Free energy of the spin-½ Heisenberg antiferromagnet on the bilayer trellis lattice with two types of bond at T = 6

The infinite bilayer trellis lattice has sites A, B, C and D in each cell (x,y). With a bare letter meaning cell 0, the bonds of type 1 are the translates of A–A(1,0), A–B, A–C, A–C(−1,0), B–B(1,0), B–D, B–D(−1,0), C–C(1,0), C–D and D–D(1,0); those of type 2 are the translates of A–C(0,−1) and B–D(0,−1). Each site has Pauli matrices σ = (X, Y, Z), and H is the sum of σᵢ·σⱼ over bonds of type 1 and (1/2) σᵢ·σⱼ over bonds of type 2. Bound f = −T ln tr e^(−H/T) per site.

Bounds are rounded outwards (lower ones down, upper ones up). Gaps and their scale Δ come from the printed numbers, and Δ is rounded up.

Cover the lattice with copies of a tile of N sites. The product of their Gibbs states gives Nf ≤ −T ln tr e^(−H_tile/T) + ⟨cut bonds⟩ (Gibbs–Bogoliubov).

The tile 1 = A, 2 = B, 3 = C, 4 = D has these levels.
total spin 0: −8, 0
total spin 1: −4, 0 (×2)
total spin 2: 4
The trace is e^(4/3) + 3e^(2/3) + 7 + 5e^(−2/3) ≈ 19.204, and the cut bonds average zero, so f ≤ −4.4326.

These are the bounds from the tiles found to keep the most squared coupling, with times that leave out that search.
N | bonds kept | f ≤ | time
4 | 4 of 12 | −4.4326 | <0.01 s
8 | 14 of 24 | −4.5857 | 0.02 s
12 | 24 of 36 | −4.6369 | 1 s

Now order the sites by y, then x, then letter. Give each a shield, a few earlier sites, and let h be its bonds to earlier sites. By strong subadditivity, f is at least the mean over sites of ⟨h⟩ − T[S(site and shield) − S(shield)]. Each term alone is at least −T ln λmax(R), where R is e^(−h/T) traced over the site.
A has the earlier neighbours C(−1,0), A(−1,0), C(0,−1), and R has eigenvalues 2.022 (×2), 2.152 (×2), 2.340 (×4). Its shield then grows by D(−1,0), B(−1,0), C(1,−1).
B has the earlier neighbours A, D(−1,0), B(−1,0), D(0,−1), and R has eigenvalues 2.025 (×2), 2.147 (×6), 2.347 (×3), 2.606 (×5). Its shield then grows by D(1,−1), C(−1,0).
C has the earlier neighbours A, C(−1,0), and R has eigenvalues 2.000, 2.254 (×3). Its shield then grows by B, D(−1,0), C(1,−1), C(2,−1).
D has the earlier neighbours C, B, D(−1,0), and R has eigenvalues 2.094 (×4), 2.484 (×4). Its shield then grows by D(1,−1), A, D(2,−1).
So −(3/2) ln(2.340 × 2.606 × 2.254 × 2.484) gives f ≥ −5.30. The Markov entropy decomposition instead minimizes that mean over density matrices that agree wherever their images under H's symmetries overlap, with shields grown to k sites. Its gap to the best tiling's f ≤ −4.6369 is given relative to Δ = 0.645, the most that the best lower bound lets f lie below −T ln 2.
k | unknown averages | f ≥ | gap/Δ | time
2 | 29 | −4.9360 | 46% | 0.3 s
3 | 32 | −4.9201 | 44% | 0.2 s
4 | 70 | −4.8297 | 30% | 0.4 s
5 | 293 | −4.8100 | 27% | 2 s
6 | 1107 | −4.8033 | 26% | 21 s

These are some uncertified averages in the density matrices that attain those bounds.
average | k = 2 | k = 3 | k = 6
⟨XX⟩ on A, A(1,0) | −0.186 | −0.196 | −0.167
⟨XX⟩ on A, B | −0.239 | −0.231 | −0.189
⟨XX⟩ on A, C | −0.138 | −0.128 | −0.124
⟨XX⟩ on A, C(0,−1) | −0.189 | −0.189 | −0.124
⟨ZZ⟩ on C(−1,0), C(0,−1) | 0.197 | 0.178 | 0.011
⟨ZZ⟩ on A(−1,0), C(0,−1) | 0.228 | 0.246 | 0.046
⟨ZZ⟩ on A, D(−1,0) | 0.181 | 0.044 | 0.034
⟨ZZ⟩ on A, B(−1,0) | 0.245 | 0.313 | 0.053
⟨ZZ⟩ on A, D(0,−1) | 0.315 | 0.297 | 0.296

With translations as the only lattice symmetry, k = 4 gives −4.8795. For comparison, the high-temperature series −T ln 2 − (63/16)T⁻¹ + (7/16)T⁻² + (1065/128)T⁻³ is no bound. It is set beside the bounds on f here.
T | k = 4 ≥ | tiles ≤ | series
24 | −16.808 | −16.760 | −16.798
12 | −8.659 | −8.564 | −8.638
6 | −4.830 | −4.636 | −4.764
3 | −3.344 | −2.939 | −3.035
3/2 | −3.098 | −2.390 | −1.005